The saturation field of a spin-½ Heisenberg strip with four sites, one triangle and one hexagon per cell

Each cell n ∈ ℤ has spins aₙ, bₙ, cₙ and dₙ of length ½ (ħ = 1), and

H = H₀ − h Sᶻ_total, with H₀ = Σₙ [aₙ·bₙ + bₙ·cₙ + aₙ·cₙ + bₙ·dₙ + cₙ·aₙ₊₁ + dₙ·dₙ₊₁].

Bracket h_sat, the least h at which the polarized state is a ground state.

Upper bounds are rounded up, after adding a tiny safety margin.

The polarized state has ⟨H₀⟩ = 1.5 per cell. A magnon (one spin lowered by a step) of momentum k costs an eigenvalue of h + T, where the Hermitian matrix T has

T_aa = −1.5, T_bb = −1.5, T_cc = −1.5, T_dd = −1.5 + cos k, T_ab = 0.5, T_ac = 0.5 (1 + e^(−ik)), T_ad = 0, T_bc = 0.5, T_bd = 0.5, T_cd = 0.

With u = cos k, det(h + T) = (h − 2)(h³ + uh² − 4h² − 3uh + 4.25h − 0.5u² + 1.5u − 1). This is h(h − 2)(h − 0.5)(h − 2.5) at k = 0 and (h − 2)(h − 1.5)(h² − 3.5h + 2) at k = π. Over all k, the largest root in h occurs at k = π. Below it a magnon lowers the energy, so h_sat ≥ h₁ = (7 + √17)/4 ≈ 2.780776.

For each spin let ν = ½ − Sᶻ and β = S⁺. Then, summing the quadratic form over sites, H = const + β†(h + T)β + V, with

V = Σₙ [ν(aₙ)ν(bₙ) + ν(bₙ)ν(cₙ) + ν(aₙ)ν(cₙ) + ν(bₙ)ν(dₙ) + ν(cₙ)ν(aₙ₊₁) + ν(dₙ)ν(dₙ₊₁)].

Every part is nonnegative at h₁, so h_sat = h₁ exactly.

For comparison, H is the sum of the translates of

K = a₂·b₂ + b₂·c₂ + a₂·c₂ + b₂·d₂ + c₁·a₂ + d₁·d₂ − h[aᶻ₂ + bᶻ₂ + (1/2) (cᶻ₁ + cᶻ₂ + dᶻ₁ + dᶻ₂)],

whose polarized state lies below all its states with 1, 2, 3 and 4 magnons beyond h ≈ 3.00000, 2.713, 2.208 and 1.450 respectively (no larger number needs more than the highest of these), so h_sat ≤ 3.00001. Adding to K the best terms that cancel between translates gives 2.78078.

With coupling g on dₙ·dₙ₊₁, the cluster a₁…d₂ confirms each h₁ as h_sat to 0.00001:

g | h₁ | reached at
−1 | 2.5 | k = 0
0.25 | 2.5 | k = 0
0.5 | 2.5 | k = 0
1.5 | 3.6318 | k = π
2 | 4.5855 | k = π
3 | 6.5505 | k = π